Sharing the kinetic energy among the terms of the potential −10/√r + 10r³ + 0.5r⁴ + r⁶

In the continuum in three dimensions, H = −∇² + V(r) (ħ = 1, mass ½), with V(r) = −10/√r + 10r³ + 0.5r⁴ + r⁶. Bound the lowest level E for ℓ = 0, ℓ = 4 and ℓ = 6 by splitting H into four one-term problems. Errors, in brackets, are relative to the kinetic energy.

Bounds are rounded outwards (lower ones down, upper ones up), and the scaled levels ε are rounded down. Errors come from the printed numbers.

Give each term a share x of T = −∇². The lowest level of a sum is at least the sum of the lowest levels, which by scaling are 10^(4/3) ε/x^(1/3) for −10/√r, 10^(2/5) x^(3/5) ε for 10r³, 0.5^(1/3) x^(2/3) ε for 0.5r⁴ and x^(3/4) ε for r⁶. Each ε is the level for coefficients of unit size. It depends on λ, where the centrifugal term is (λ² − ¼)/r². Validated node counts bound ε from below. The best shares make ⟨T⟩ equal in the pieces' own ground states. Next, λ²/r² can have its own shares y, so that a piece's kinetic part is proportional to x(−d²/dr² − 1/(4r²)) + yλ²/r², and its own λ is λ√(y/x). The best y make the pieces agree on ⟨1/r²⟩ too. Moments are uncertified, as is a piece's slack, which is its energy in the true state minus its lowest level. Errors are measured from the middle of the true level's interval.

For ℓ = 0, λ = 0.5, and the true level has −5.6738 < E < −5.6737, ⟨T⟩ ≈ 7.50 and ⟨1/r²⟩ ≈ 11.2. With ε = −0.438042, 3.45056, 3.79967 and 4.33859, equal shares give −14.981 + 3.773 + 1.197 + 1.534, or E ≥ −8.48 (37%), and ⟨T⟩ ≈ 20.0, 9.05, 3.19 and 4.60. Shares 0.5273, 0.415, 0.0201 and 0.0376 give −11.681 + 5.114 + 0.223 + 0.370, or E ≥ −5.98 (4.1%), with ⟨T⟩ ≈ 7.38, 7.39, 7.39 and 7.39, and ⟨1/r²⟩ ≈ 13.1, 9.31, 8.93 and 8.40. With both kinds of share:
term | x | y | own λ | ε | level | ⟨1/r²⟩ | share of slack
−10/√r | 0.42 | 0.6874 | 0.63966 | −0.405221 | −11.658 | 11.4 | 62%
10r³ | 0.501 | 0.278 | 0.37245 | 3.12042 | 5.177 | 11.4 | 24%
0.5r⁴ | 0.026 | 0.0126 | 0.34807 | 3.34169 | 0.233 | 11.4 | 2%
r⁶ | 0.053 | 0.022 | 0.32214 | 3.69557 | 0.408 | 11.4 | 12%
This sums to E ≥ −5.84 (2.2%), so y removes 46% of the error. The radial function exp(−½(r/b)²) has ⟨H⟩ ≈ 1.5/b² − 10.2277/√b + 22.5676b³ + 1.875b⁴ + 13.125b⁶. At b = 0.451 that is 7.3746 − 15.2296 + 2.0702 + 0.0776 + 0.1104, so E ≤ −5.596 (1.0%). The radial function exp(−½(r/b)^1.8) has ⟨H⟩ ≈ 1.241215/b² − 9.83584/√b + 30.7746b³ + 2.89542b⁴ + 26.5856b⁶. At b = 0.407 that is 7.4930 − 15.4175 + 2.0748 + 0.0794 + 0.1208, so E ≤ −5.649 (0.33%).

For ℓ = 4, λ = 4.5, and the true level has 32.48778 < E < 32.48779, ⟨T⟩ ≈ 27.8 and ⟨1/r²⟩ ≈ 1.10. With ε = −0.159171, 15.5358, 19.3012 and 25.0415, equal shares give −5.44 + 16.99 + 6.08 + 8.85, or E ≥ 26.4 (22%), and ⟨T⟩ ≈ 7.26, 40.8, 16.2 and 26.6. Shares 0.0913, 0.6511, 0.0496 and 0.208 give −7.616 + 30.166 + 2.068 + 7.713, or E ≥ 32.33 (0.57%), with ⟨T⟩ ≈ 27.8, 27.8, 27.8 and 27.8, and ⟨1/r²⟩ ≈ 1.21, 1.10, 1.08 and 1.06. With both kinds of share:
term | x | y | own λ | ε | level | ⟨1/r²⟩
−10/√r | 0.031 | 0.105 | 8.2818 | −0.110054 | −7.5478 | 1.10
10r³ | 0.634 | 0.6529 | 4.5666 | 15.7574 | 30.1119 | 1.10
0.5r⁴ | 0.055 | 0.0481 | 4.2083 | 17.9957 | 2.0657 | 1.10
r⁶ | 0.28 | 0.194 | 3.7457 | 20.3586 | 7.8364 | 1.10
This sums to E ≥ 32.466 (0.078%), so y removes 86% of the error. The radial function r⁴ exp(−½(r/b)^2.3) has ⟨H⟩ ≈ 7.8726477/b² − 7.32633/√b + 80.0911b³ + 8.60616b⁴ + 87.1521b⁶. At b = 0.532 that is 27.81618 − 10.04455 + 12.05922 + 0.68938 + 1.97582, so E ≤ 32.4961 (0.030%).

For ℓ = 6, λ = 6.5, and the true level has 53.02487 < E < 53.02488, ⟨T⟩ ≈ 40.8 and ⟨1/r²⟩ ≈ 0.818. With ε = −0.127737, 22.4001, 28.8151 and 38.8958, equal shares give −4.37 + 24.49 + 9.08 + 13.75, or E ≥ 42.9 (25%), and ⟨T⟩ ≈ 5.82, 58.8, 24.2 and 41.3. Shares 0.0581, 0.6264, 0.0525 and 0.263 give −7.105 + 42.497 + 3.207 + 14.285, or E ≥ 52.88 (0.36%), with ⟨T⟩ ≈ 40.8, 40.7, 40.7 and 40.7, and ⟨1/r²⟩ ≈ 0.881, 0.823, 0.813 and 0.796. With both kinds of share:
term | x | y | own λ | ε | level | ⟨1/r²⟩
−10/√r | 0.018 | 0.0647 | 12.323 | −0.0857365 | −7.0481 | 0.819
10r³ | 0.576 | 0.6326 | 6.8119 | 23.506 | 42.4065 | 0.818
0.5r⁴ | 0.056 | 0.0517 | 6.2455 | 27.5533 | 3.2010 | 0.819
r⁶ | 0.35 | 0.251 | 5.5045 | 31.7503 | 14.4477 | 0.819
This sums to E ≥ 53.007 (0.044%), so y removes 88% of the error. The radial function r⁶ exp(−½(r/b)^2.4) has ⟨H⟩ ≈ 12.39968/b² − 6.97072/√b + 101.22496b³ + 11.5294b⁴ + 128.1943b⁶. At b = 0.551 that is 40.84203 − 9.39078 + 16.93333 + 1.06271 + 3.58739, so E ≤ 53.0347 (0.024%).